Checking a proposed bound for the transverse-field Ising model on an open chain of four sites

Each site has a spin ½ with Pauli matrices X, Y, Z, and a string is a product of these. A bound on the lowest eigenvalue E₀ is claimed by adding the numbered lines. Is the proof sound, and is the claim true?
  (a) H = Z₁Z₂ + Z₂Z₃ + Z₃Z₄ − 2X₁ − 2X₂ − 2X₃ − 2X₄
    (1) −2X₁ − 2X₂ + Z₁Z₂ ≥ −3, as these anticommute
    (2) −2X₃ + Z₂Z₃ ≥ −√5, as these anticommute
    (3) −2X₄ + Z₃Z₄ ≥ −√5, as these anticommute
    Claim: E₀ ≥ −3 − 2√5
  (b) H = −Z₁Z₂ − Z₂Z₃ − Z₃Z₄ − 2X₁ − 3X₂ − 3X₃ − 2X₄
    (1) −2X₁ − 3X₂ − Z₁Z₂ ≥ −√14, as these anticommute
    (2) −3X₃ − Z₂Z₃ ≥ −√10, as these anticommute
    (3) −2X₄ − Z₃Z₄ ≥ −√5, as these anticommute
    Claim: E₀ ≥ −√5 − √10 − √14
  (c) H = Z₁Z₂ + Z₂Z₃ + Z₃Z₄ − X₁ − 2X₂ − X₃ − 4X₄
    (1) −X₁ − 2X₂ + Z₁Z₂ ≥ −√6, as these anticommute
    (2) −X₃ + Z₂Z₃ ≥ −√2, as these anticommute
    (3) −4X₄ + Z₃Z₄ ≥ −√17, as these anticommute
    Claim: E₀ ≥ −√2 − √6 − √17

Proved bounds are rounded outwards (lower ones down, upper ones up). Percentages come from the rounded numbers as printed.

(a) Line by line:
(1) X₁ and X₂ commute, and leave the cross term 2(−2X₁)(−2X₂) = 8X₁X₂. The square is 9 + 8X₁X₂, so the minimum is −√17, not −3.
(2) (−2X₃ + Z₂Z₃)² = 5, so the minimum is −√5.
(3) (−2X₄ + Z₃Z₄)² = 5, so the minimum is −√5.
The left sides add up to H. With line (1) corrected, the argument proves only E₀ ≥ −√17 − √5 − √5 = −2√5 − √17 ≥ −8.5953, against the claimed −3 − 2√5 ≈ −7.4721.

For an upper bound, start from the state with X₁ = X₂ = X₃ = X₄ = 1. With c = cos θ and s = sin θ, U = exp(iθG/2) has U†PU = cP + i·sPG if P anticommutes with G. Apply U in turn for
  G = Y₂Z₃, c₁ = 24/25, s₁ = −7/25
  G = Z₃Y₄, c₂ = 24/25, s₂ = −7/25
  G = Y₁Z₂, c₃ = 24/25, s₃ = −7/25
Only products of the fixed strings have nonzero means in the starting state, so ⟨Z₁Z₂⟩ = s₃ = −7/25, ⟨Z₂Z₃⟩ = s₁ = −7/25, ⟨Z₃Z₄⟩ = s₂ = −7/25, ⟨X₁⟩ = c₃ = 24/25, ⟨X₂⟩ = c₁c₃ = 576/625, ⟨X₃⟩ = c₁c₂ = 576/625, ⟨X₄⟩ = c₂ = 24/25. This gives ⟨H⟩ = −7/25 − 7/25 − 7/25 − 2·(24/25) − 2·(576/625) − 2·(576/625) − 2·(24/25) = −8.3664. That is below the claimed bound, so the claim is false.

Hence −8.5953 ≤ E₀ ≤ −8.3664, a gap of 2.7% of the trial energy's depth below the spectrum's mean (at 0). Numerically (uncertified) E₀ ≈ −8.3768, so the lower bound has 95% of the slack.

(b) Line by line:
(1) X₁ and X₂ commute, and leave the cross term 2(−2X₁)(−3X₂) = 12X₁X₂. The square is 14 + 12X₁X₂, so the minimum is −√26, not −√14.
(2) (−3X₃ − Z₂Z₃)² = 10, so the minimum is −√10.
(3) (−2X₄ − Z₃Z₄)² = 5, so the minimum is −√5.
The left sides add up to H. With line (1) corrected, the argument proves only E₀ ≥ −√26 − √10 − √5 = −√5 − √10 − √26 ≥ −10.4974, against the claimed −√5 − √10 − √14 ≈ −9.1400.

For an upper bound, take these blocks side by side (unnormalized, with Z = 1 on ↑):
  5|↑↑⟩ + 4|↑↓⟩ + 4|↓↑⟩ + 5|↓↓⟩ on sites 1 and 2, with ⟨X₁⟩ = ⟨X₂⟩ = 40/41, ⟨Z₂⟩ = 0, ⟨Z₁Z₂⟩ = 9/41
  5|↑↑⟩ + 4|↑↓⟩ + 4|↓↑⟩ + 5|↓↓⟩ on sites 3 and 4, with ⟨X₃⟩ = ⟨X₄⟩ = 40/41, ⟨Z₃⟩ = 0, ⟨Z₃Z₄⟩ = 9/41
A term's mean is the product of its parts' means in the blocks. This gives ⟨H⟩ = −9/41 − 9/41 − 2·(40/41) − 3·(40/41) − 3·(40/41) − 2·(40/41) = −418/41 ≤ −10.1951. That is below the claimed bound, so the claim is false.

Hence −10.4974 ≤ E₀ ≤ −10.1951, a gap of 3.0% of the trial energy's depth below the spectrum's mean (at 0). Numerically E₀ ≈ −10.2844, so the lower bound has 70% of the slack.

(c) Line by line:
(1) X₁ and X₂ commute, and leave the cross term 2(−X₁)(−2X₂) = 4X₁X₂. The square is 6 + 4X₁X₂, so the minimum is −√10, not −√6.
(2) (−X₃ + Z₂Z₃)² = 2, so the minimum is −√2.
(3) (−4X₄ + Z₃Z₄)² = 17, so the minimum is −√17.
The left sides add up to H. With line (1) corrected, the argument proves only E₀ ≥ −√10 − √2 − √17 = −√2 − √10 − √17 ≥ −8.6996, against the claimed −√2 − √6 − √17 ≈ −7.9868.

For an upper bound, start from the state with X₁ = X₂ = X₃ = X₄ = 1. Apply U in turn for
  G = Y₂Z₃, c₁ = 24/25, s₁ = −7/25
  G = Y₁Z₂, c₂ = 24/25, s₂ = −7/25
  G = Z₃Y₄, c₃ = 40/41, s₃ = −9/41
Then ⟨Z₁Z₂⟩ = s₂ = −7/25, ⟨Z₂Z₃⟩ = s₁ = −7/25, ⟨Z₃Z₄⟩ = s₃ = −9/41, ⟨X₁⟩ = c₂ = 24/25, ⟨X₂⟩ = c₁c₂ = 576/625, ⟨X₃⟩ = c₁c₃ = 192/205, ⟨X₄⟩ = c₃ = 40/41. This gives ⟨H⟩ = −7/25 − 7/25 − 9/41 − 24/25 − 2·(576/625) − 192/205 − 4·(40/41) ≤ −8.4217. That is below the claimed bound, so the claim is false.

Hence −8.6996 ≤ E₀ ≤ −8.4217, a gap of 3.3% of the trial energy's depth below the spectrum's mean (at 0). Numerically E₀ ≈ −8.4409, so the lower bound has 93% of the slack.